Bottom of the lowest band, from local energies, in a body-centred tetragonal lattice with space group I4₁/amd

A particle in the infinite continuum has H = −∇² + V, where

V = −0.8 C₁ − 0.8 C₂
C₁ = cos x cos z − sin y sin z
C₂ = cos 2x − cos 2y

The coordinates are the phases bᵢ·r of the conventional cell's reciprocal basis, so ∇² = ∂x² + ∂y² + 1.5∂z², with energies in units of ħ²b₁²/2m. Reciprocal vectors G = (h, j, l) have integer entries with h + j + l even, and |G|² = h² + j² + 1.5l². Bound the least energy E₀, which is measured from V's mean.

Bounds are rounded outwards (lower ones down, upper ones up). Percentages come from the printed numbers.

Term by term V ≥ −(0.8×2 + 0.8×2) = −3.2, and subdividing the cell proves V ≥ v = −2.74. To improve on E₀ ≥ −2.74, write H = (∇ + ∇S)†·(∇ + ∇S) + ε, with S real and periodic. Here ε = V + ∇²S − |∇S|² is the local energy of exp(−S). The first term is nonnegative and annihilates exp(−S), so min ε ≤ E₀ ≤ max ε (Barta).

Build S from C₁ and C₂. Each symmetrized wave C below has −∇²C = tC, so its coefficient in ∇Cᵢ·∇Cⱼ is that in CᵢCⱼ times (tᵢ + tⱼ − t)/2.

wave | t | size at most
C₁ | 2.5 | 2
C₂ | 4 | 2
C₃ = cos 2x sin y sin z + cos x cos 2y cos z | 6.5 | 2
C₄ = cos 2x cos 2y | 8 | 1
C₅ = cos x sin y sin 2z | 8 | 1
C₆ = cos 2x cos 2z + cos 2y cos 2z | 10 | 2
C₇ = cos 3x cos z + sin 3y sin z | 10.5 | 2
C₈ = cos 4x + cos 4y | 16 | 2

C₁² = 1/2 + (1/4) C₂ − C₅ + (1/4) C₆, so |∇C₁|² = 5/4 + (1/8) C₂ + (3/2) C₅ − (5/8) C₆
C₁C₂ = (1/2) C₁ − C₃ + (1/2) C₇, so ∇C₁·∇C₂ = C₁ − C₇
C₂² = 1 − 2 C₄ + (1/2) C₈, so |∇C₂|² = 4 − 2 C₈

For S = s₁C₁ + s₂C₂, ε has mean −1.25 s₁² − 4 s₂², and its terms include C₁ times −0.8 − 2.5 s₁ − 2 s₁s₂ and C₂ times −0.8 − 4 s₂ − 0.125 s₁².

The coefficients −0.32 and −0.2 would make ∇²S cancel V. Tuned for a term-by-term estimate, S = −0.38 C₁ − 0.2 C₂ gives
ε = −0.3405 − 0.002 C₁ − 0.01805 C₂ − 0.2166 C₅ + 0.09025 C₆ + 0.152 C₇ + 0.08 C₈.
The waves add up to at most 0.9012 in size, so E₀ ≥ −1.242.

Tuned for the true minimum, S = −0.29 C₁ − 0.18 C₂ gives
ε = −0.234725 − 0.1794 C₁ − 0.0905125 C₂ − 0.12615 C₅ + 0.0525625 C₆ + 0.1044 C₇ + 0.0648 C₈.
Subdivision proves −0.605 ≤ ε ≤ 0.17 everywhere.

Since min ε is concave in S, it can be maximized numerically, and then proved by subdivision. The listed waves join S in order of their terms' sizes in the last ε above. The shortfall is measured from the upper end of −0.32421 ≤ E₀ ≤ −0.32420, which Ritz's method and a Schur complement give in 715 fully symmetric functions (the ground state is positive, so it has that symmetry).

waves in S | rounded coefficients of C₁, C₂ | E₀ ≥ | relative shortfall | time
C₁ and C₂ | −0.29, −0.18 | −0.604 | 86% | 0.1 s
+ C₇, C₈ | −0.30, −0.20 | −0.441 | 36% | 0.4 s
+ C₃, C₄, C₅, C₆ | −0.35, −0.19 | −0.378 | 17% | 1.3 s
+ 8 more from the previous row's ε | −0.36, −0.20 | −0.3330 | 2.7% | 0.8 s

The dual of the first row minimizes the energy over densities subject only to the uncertainty relation ⟨−∇²⟩ ≥ (25/16) ⟨C₁⟩²/⟨5/4 + (1/8) C₂ + (3/2) C₅ − (5/8) C₆⟩ and those for other mixtures of C₁ and C₂. These means are uncertified:

mean of | relaxed density | ground state
C₁ | 0.64 | 0.40
C₂ | 0.74 | 0.44
−∇² | 0.48 | 0.34

Second-order perturbation theory gives −0.8²×(1/2)/2.5 − 0.8²×1/4 ≈ −0.2880, which is provably too high, by about 11% of |E₀|.